Frustration among nine commuting Pauli strings on five qubits

Each site has a spin ½ with Pauli matrices X, Y, Z, and a string is a product of these. Using the relations among its commuting terms, find the lowest eigenvalue E₀ of
  (a) H = −4X₁Z₅ − 4Y₃Y₄ − 3X₁Y₂Y₃ + 4Z₂Z₃Z₄ − 3Z₂X₃X₄ + 3Y₂Y₄Z₅ + 2Y₁Z₃Z₄Y₅ − 2Y₁X₃X₄Y₅ − 3Z₁Z₃Z₄X₅
  (b) H = −2X₁Y₅ + 3X₃Y₄ − 2X₁Y₂X₃ − 3X₁Y₂Y₄ − 2Z₁Z₂Z₅ − Y₁Z₂X₅ + Z₂Z₃X₄ − Z₂Y₃Z₄ + Y₂Y₄Y₅
  (c) H = −4Z₁Y₅ − 3X₃Y₄ − 4Z₁Y₂Y₄ − 4Y₁X₂X₅ − 5X₁X₂Z₅ − 2X₂Z₃Z₄ + 2Y₂X₃Y₅ − 4Y₂Y₄Y₅ + 2Y₁Z₂Y₄Z₅

(a) Give each string the sign that H favours: g₁ = X₁Z₅, g₂ = Y₃Y₄, g₃ = X₁Y₂Y₃, g₄ = −Z₂Z₃Z₄, g₅ = Z₂X₃X₄, g₆ = −Y₂Y₄Z₅, g₇ = −Y₁Z₃Z₄Y₅, g₈ = Y₁X₃X₄Y₅, g₉ = Z₁Z₃Z₄X₅. With the projectors uₖ = (1 − gₖ)/2,
  H = −28 + 8u₁ + 8u₂ + 6u₃ + 8u₄ + 6u₅ + 6u₆ + 4u₇ + 4u₈ + 6u₉.

Where a product is −1, at least one factor is −1. Among the frustrated products are
  g₁g₇g₉ = (−Z₁Z₃Z₄X₅)(Z₁Z₃Z₄X₅) = −1, so u₁ + u₇ + u₉ ≥ 1
  g₁g₂g₃g₆ = (X₁Y₃Y₄Z₅)(X₁Y₂Y₃)(−Y₂Y₄Z₅) = (Y₂Y₄Z₅)(−Y₂Y₄Z₅) = −1, so u₁ + u₂ + u₃ + u₆ ≥ 1
  g₁g₂g₈g₉ = (X₁Y₃Y₄Z₅)(Y₁X₃X₄Y₅)(Z₁Z₃Z₄X₅) = (−Z₁Z₃Z₄X₅)(Z₁Z₃Z₄X₅) = −1, so u₁ + u₂ + u₈ + u₉ ≥ 1
With weights 4, 2 and 2 they add up to 8u₁ + 4u₂ + 2u₃ + 2u₆ + 4u₇ + 2u₈ + 6u₉ ≥ 8. No coefficient exceeds H's, so E₀ ≥ −28 + 8 = −20.

The strings g₁, g₂, g₃, g₄ and g₇ are independent, so some state has g₁ = −1, g₂ = g₃ = g₄ = g₇ = 1. In it
  g₅ = g₂g₄ = 1
  g₆ = −g₁g₂g₃ = 1
  g₈ = g₂g₇ = 1
  g₉ = −g₁g₇ = 1
It pays for g₁, and has energy −28 + 8 = −20. The bounds meet, so E₀ = −20.

(b) Let g₁ = X₁Y₅, g₂ = −X₃Y₄, g₃ = X₁Y₂X₃, g₄ = X₁Y₂Y₄, g₅ = Z₁Z₂Z₅, g₆ = Y₁Z₂X₅, g₇ = −Z₂Z₃X₄, g₈ = Z₂Y₃Z₄, g₉ = −Y₂Y₄Y₅. Then
  H = −16 + 4u₁ + 6u₂ + 4u₃ + 6u₄ + 4u₅ + 2u₆ + 2u₇ + 2u₈ + 2u₉.

Among the frustrated products are
  g₁g₄g₉ = (Y₂Y₄Y₅)(−Y₂Y₄Y₅) = −1, so u₁ + u₄ + u₉ ≥ 1
  g₂g₃g₄ = (−X₁Y₂Y₄)(X₁Y₂Y₄) = −1, so u₂ + u₃ + u₄ ≥ 1
  g₂g₇g₈ = (−Z₂Y₃Z₄)(Z₂Y₃Z₄) = −1, so u₂ + u₇ + u₈ ≥ 1
With weights 2, 4 and 2 they add up to 2u₁ + 6u₂ + 4u₃ + 6u₄ + 2u₇ + 2u₈ + 2u₉ ≥ 8, so E₀ ≥ −16 + 8 = −8.

The strings g₁, g₂, g₃, g₅ and g₇ are independent, so some state has g₁ = g₂ = g₃ = g₅ = g₇ = 1. In it
  g₄ = −g₂g₃ = −1
  g₆ = g₁g₅ = 1
  g₈ = −g₂g₇ = −1
  g₉ = g₁g₂g₃ = 1
It pays for g₄ and g₈, and has energy −16 + 6 + 2 = −8. The bounds meet, so E₀ = −8.

(c) Let g₁ = Z₁Y₅, g₂ = X₃Y₄, g₃ = Z₁Y₂Y₄, g₄ = Y₁X₂X₅, g₅ = X₁X₂Z₅, g₆ = X₂Z₃Z₄, g₇ = −Y₂X₃Y₅, g₈ = Y₂Y₄Y₅, g₉ = −Y₁Z₂Y₄Z₅. Then
  H = −30 + 8u₁ + 6u₂ + 8u₃ + 8u₄ + 10u₅ + 4u₆ + 4u₇ + 8u₈ + 4u₉.

Among the frustrated products are
  g₁g₄g₅ = (−X₁X₂Z₅)(X₁X₂Z₅) = −1, so u₁ + u₄ + u₅ ≥ 1
  g₂g₇g₈ = (−Y₂Y₄Y₅)(Y₂Y₄Y₅) = −1, so u₂ + u₇ + u₈ ≥ 1
  g₃g₅g₉ = (Y₁Z₂Y₄Z₅)(−Y₁Z₂Y₄Z₅) = −1, so u₃ + u₅ + u₉ ≥ 1
With weights 8, 4 and 2 they add up to 8u₁ + 4u₂ + 2u₃ + 8u₄ + 10u₅ + 4u₇ + 4u₈ + 2u₉ ≥ 14, so E₀ ≥ −30 + 14 = −16.

The strings g₁, g₂, g₃, g₄ and g₆ are independent, so some state has g₁ = g₂ = g₃ = g₄ = g₆ = 1. In it
  g₅ = −g₁g₄ = −1
  g₇ = −g₁g₂g₃ = −1
  g₈ = g₁g₃ = 1
  g₉ = g₁g₃g₄ = 1
It pays for g₅ and g₇, and has energy −30 + 10 + 4 = −16. The bounds meet, so E₀ = −16.